Ground-state bootstrap of three planar rotors with antiferromagnetic coupling

The angles φⱼ have period 2π, and nⱼ = −i ∂/∂φⱼ has no cut-off. H = n₁² + 0.5n₂² + 2n₃² + V, with
  V = −6 cos φ₁ − 6 cos φ₂ − 6 cos φ₃ + cos(φ₁ − φ₃) + cos(φ₁ − φ₂) + cos(φ₂ − φ₃).
Bound the ground energy E₀ on both sides.

Bounds, including derived ones, are rounded outwards (lower ones down, upper ones up). Gaps and growth factors come from the printed numbers.

The ground state is invariant under (φ₁, φ₂, φ₃) → (−φ₁, −φ₂, −φ₃). For an angle θ, write i[H, θ] = 2κm with [θ, m] = i, and V′ = i[m, V]. The stationarity of m sin tθ is the recursion 2κt⟨m cos tθ m⟩ = ⟨V′ sin tθ⟩ − ½κt³⟨cos tθ⟩. For instance, at t = 1:
  θ = φ₁: κ = 1, m = n₁, V′ = 6 sin φ₁ − sin(φ₁ − φ₃) − sin(φ₁ − φ₂)
    ⟨m cos θ m⟩ = 1.5 − 0.25⟨cos φ₁⟩ − 0.25⟨cos φ₂⟩ − 0.25⟨cos φ₃⟩ − 1.5⟨cos 2φ₁⟩ + 0.25⟨cos(2φ₁ − φ₃)⟩ + 0.25⟨cos(2φ₁ − φ₂)⟩
  θ = φ₁ − φ₃: κ = 3, m = (n₁ − 2n₃)/3, V′ = (6 sin φ₁ − 12 sin φ₃ − 3 sin(φ₁ − φ₃) − sin(φ₁ − φ₂) − 2 sin(φ₂ − φ₃))/3
    ⟨m cos θ m⟩ = (−3 + 12⟨cos φ₁⟩ + 6⟨cos φ₃⟩ − 9⟨cos(φ₁ − φ₃)⟩ − 2⟨cos(φ₁ − φ₂)⟩ − ⟨cos(φ₂ − φ₃)⟩ − 6⟨cos(2φ₁ − φ₃)⟩ − 12⟨cos(φ₁ − 2φ₃)⟩ + 3⟨cos(2φ₁ − 2φ₃)⟩ + ⟨cos(2φ₁ − φ₂ − φ₃)⟩ + 2⟨cos(φ₁ + φ₂ − 2φ₃)⟩)/36
  θ = φ₁ − φ₂: κ = 1.5, m = (2n₁ − n₂)/3, V′ = (12 sin φ₁ − 6 sin φ₂ − 2 sin(φ₁ − φ₃) − 3 sin(φ₁ − φ₂) + sin(φ₂ − φ₃))/3
    ⟨m cos θ m⟩ = (−6 + 12⟨cos φ₁⟩ + 24⟨cos φ₂⟩ − 2⟨cos(φ₁ − φ₃)⟩ − 9⟨cos(φ₁ − φ₂)⟩ − 4⟨cos(φ₂ − φ₃)⟩ − 24⟨cos(2φ₁ − φ₂)⟩ − 12⟨cos(φ₁ − 2φ₂)⟩ + 4⟨cos(2φ₁ − φ₂ − φ₃)⟩ + 6⟨cos(2φ₁ − 2φ₂)⟩ + 2⟨cos(φ₁ − 2φ₂ + φ₃)⟩)/36

For a real periodic F, H is the local energy ε = (H exp F)/exp F plus a positive form in the operators ∂ⱼ − ∂ⱼF. Take
  F = 1.58 cos φ₁ + 2.2 cos φ₂ + 1.13 cos φ₃ − 0.12 cos(φ₁ − φ₃) − 0.17 cos(φ₁ − φ₂) − 0.14 cos(φ₂ − φ₃)
  ∂₁F = −1.58 sin φ₁ + 0.12 sin(φ₁ − φ₃) + 0.17 sin(φ₁ − φ₂)
  ∂₂F = −2.2 sin φ₂ − 0.17 sin(φ₁ − φ₂) + 0.14 sin(φ₂ − φ₃)
  ∂₃F = −1.13 sin φ₃ − 0.12 sin(φ₁ − φ₃) − 0.14 sin(φ₂ − φ₃)
  ε = −3.802875 − 3.9618 cos φ₁ − 4.315 cos φ₂ − 3.3964 cos φ₃ + 1.2482 cos 2φ₁ + 0.6281 cos(φ₁ − φ₃) + 0.7114 cos(φ₁ − φ₂) + 1.21 cos 2φ₂ + 0.6296 cos(φ₂ − φ₃) + 1.2769 cos 2φ₃ − 0.1896 cos(2φ₁ − φ₃) − 0.2686 cos(2φ₁ − φ₂) − 0.2712 cos(φ₁ − 2φ₃) − 0.187 cos(φ₁ − 2φ₂) − 0.154 cos(2φ₂ − φ₃) − 0.3164 cos(φ₂ − 2φ₃) + 0.0216 cos(2φ₁ − 2φ₃) + 0.0204 cos(2φ₁ − φ₂ − φ₃) + 0.021675 cos(2φ₁ − 2φ₂) + 0.0336 cos(φ₁ + φ₂ − 2φ₃) + 0.0119 cos(φ₁ − 2φ₂ + φ₃) + 0.0245 cos(2φ₂ − 2φ₃)
A sum of squares proves ε ≥ −11.19, so E₀ ≥ −11.19.

At level L, an operator O combines products of up to L of V's exponentials, and of up to L − 1 with one nⱼ. Every state has ⟨O†O⟩ ≥ 0, and the ground state is stationary and has ⟨O†[H, O]⟩ ≥ 0 too. The least and greatest ⟨H⟩ that they allow bound E₀, by exactly checked semidefinite duals. The gap is from the lower bound to the best trial energy, relative to the zero-point energy, E₀ − min V ≈ 4.24.

L | operators | lower, from ⟨O†O⟩ alone | lower | upper | gap | seconds
1 | 16 | −11.17 | −11.10 | none | 0.080 | 0.1
2 | 94 | −10.791 | −10.7675 | −9.94 | 0.0014 | 36

Trial states give E₀ ≤ −10.728 (a product state) and E₀ ≤ −10.7617 (all |nⱼ| ≤ 9). With constraints left out at level 2:

restriction | lower | distance from the best trial energy grows by
no exponential multiplies an nⱼ | −10.839 | ×13
no product of two exponentials | −10.805 | ×7.5
no new operator uses φ₂ − φ₃ | −10.7691 | ×1.3

The constraints bound other means too. The last two columns are uncertified.

mean of | certified at level 2, with ⟨H⟩ ≤ the trial energy | an optimum of ⟨O†O⟩ ≥ 0 at level 1 | product state
cos(φ₁ − φ₂) | [0.7050, 0.7087] | 0.70 | 0.73
cos(φ₁ − φ₃) | [0.5942, 0.6041] | 0.60 | 0.63
cos(φ₂ − φ₃) | [0.6357, 0.6458] | 0.64 | 0.66
cos φ₁ | [0.8245, 0.8284] | 0.83 | 0.83

The mean of cos(φ₁ − φ₂), cos(φ₁ − φ₃) and of cos(φ₂ − φ₃) is provably positive, so those terms are frustrated. O = 0.2 sin φ₁ − sin φ₂ has zero mean, ⟨O[H, O]⟩ ≤ 0.429 and ⟨O²⟩ ≥ 0.219, so E₁ − E₀ ≤ 1.959 (diagonalization gives 1.883). The harmonic approximation min V + ½Σω, with min V ≈ −15 and ω ≈ 1.86, 2.69, 4.16, gives −10.645, which is provably too high.